The ground-state spin of Mn₆ as a sawtooth ring of 3 triangles

All 6 sites are Mn²⁺ (s = 5/2). H = Σ J Sᵢ·Sⱼ over 9 bonds (model values, cm⁻¹):
J = 2 on 1–2, 1–3, 1–5, 1–6, 2–3, 3–4, 3–5, 4–5, 5–6
Without diagonalizing, which total spin from 0 to 15 has the least energy E(S)? M is the total Sᶻ.

Bounds are rounded outwards (lower ones down, upper ones up). Differences and the percentage come from the printed bounds.

Lieb–Mattis fails on the loop 1–2–3–1, with its 3 antiferromagnetic bonds. A best collinear state turns 2, 5 down and frustrates 1–3, 1–6, 3–4, for an energy −112.5 + 2×37.5 = −37.5 and |M| = 5. Others tie with it at |M| = 0.

S(A) sums the spins on the sites A, and a ⊗ b → c gives the sizes of two spins and of their sum. In a coupled state Sᵢ acts as gᵢS(A) (projection theorem), with g = 1 at first. Joining A to B adds the energy K times the product S(A)·S(B), where K = Σ J gᵢgⱼ over the bonds between them:
  Align S(1,4) to 5: g = 1/2.
  Align S(2,5) to 5: g = 1/2.
  Align S(3,6) to 5: g = 1/2.
  S(2,5) with S(3,6), 5 ⊗ 5 → 5: product (30 − 30 − 30)/2 = −15, K = 3×2×(1/2)×(1/2) = 1.5, energy −22.5; g scales by 1/2 and 1/2.
  S(1,4) with S(2,3,5,6), 5 ⊗ 5 → 0: product (0 − 30 − 30)/2 = −30, K = 6×2×(1/4)×(1/2) = 1.5, energy −45.
So min E ≤ −22.5 − 45 = −67.5, with S = 0. A matrix-product state certifies E(0) ≤ −68.416. Any sector with a lower bound above that is out.

Split H − 6M into solvable pieces, whose minima add up to a lower bound. M′ is a piece's own M:
  S(1,2,3)² − 3M′ is least at spin 1/2: 0.75 − 3×(1/2) = −0.75; likewise S(1,5,6)² and S(3,4,5)²
The pieces' fields total 2×3 = 6 on 1, 3, 5; 3 on 2, 4, 6. The field missing on single spins costs at most 3×3×(5/2) = 22.5. Subtract the squares' s(s+1) terms, 78.75. The sum is −3×0.75 − 22.5 − 78.75 = −103.5, so at M = S, E(S) ≥ −103.5 + 6S. That reaches −68.416 at S ≈ 5.85, and excludes S ≥ 6.

A moment bound minimizes ⟨H⟩ requiring only ⟨O†O⟩ ≥ 0 for spin polynomials O of a given degree (at degree 3, scalars and vectors on connected sites), and that S² acts as S(S+1) in the moments used. Optimality adds two facts about a sector's lowest state: ⟨[H, Sᵢ·Sⱼ×Sₖ]⟩ = 0, and ⟨[O, [H, O]]⟩ ≥ 0 for O = Σ c Sᵢ·Sⱼ. Certified bounds on E(S) (costs are for S = 0), with a dash where one wasn't run:
S | multiplets | degree 1 (4 moments, <0.1 s) ≥ | degree 2 (30, <0.1 s) ≥ | + optimality (30, <0.1 s) ≥ | + degree 3 (119, 0.7 s) ≥ | trial ≤
0 | 111 | −78.751 | −68.930 | −68.901 | −68.443 | −68.416
1 | 315 | −78.711 | −69.698 | −69.462 | −68.583 | −68.031
2 | 475 | −78.375 | −70.055 | −69.642 | −68.414 | −67.697
3 | 575 | −77.192 | −68.675 | −68.249 | – | −66.332
4 | 609 | −74.519 | −65.306 | – | – | –
5 | 581 | −69.943 | −59.820 | – | – | –
At S = 0 the degree 3 minimization didn't converge, so that bound holds but may be needlessly low.
The spins not listed are already excluded.

Degree 1 removes none; degree 2 removes S = 4 and 5; optimality removes S = 3; degree 3 removes S = 2. E(0) is enclosed to 0.027 cm⁻¹ (0.039% of 68.416). The bounds don't decide between S = 0 and 1. The trial energy for S = 1 is 0.385 cm⁻¹ above that for 0, and E(1) is enclosed to 0.552.

Uncertified, symmetrized ⟨Sᵢ·Sⱼ⟩ at S = 0 in the last relaxation (trial state in brackets), for one bond of each symmetry class: −4.07 (−4.05) on 1–2, −3.26 (−3.30) on 1–3.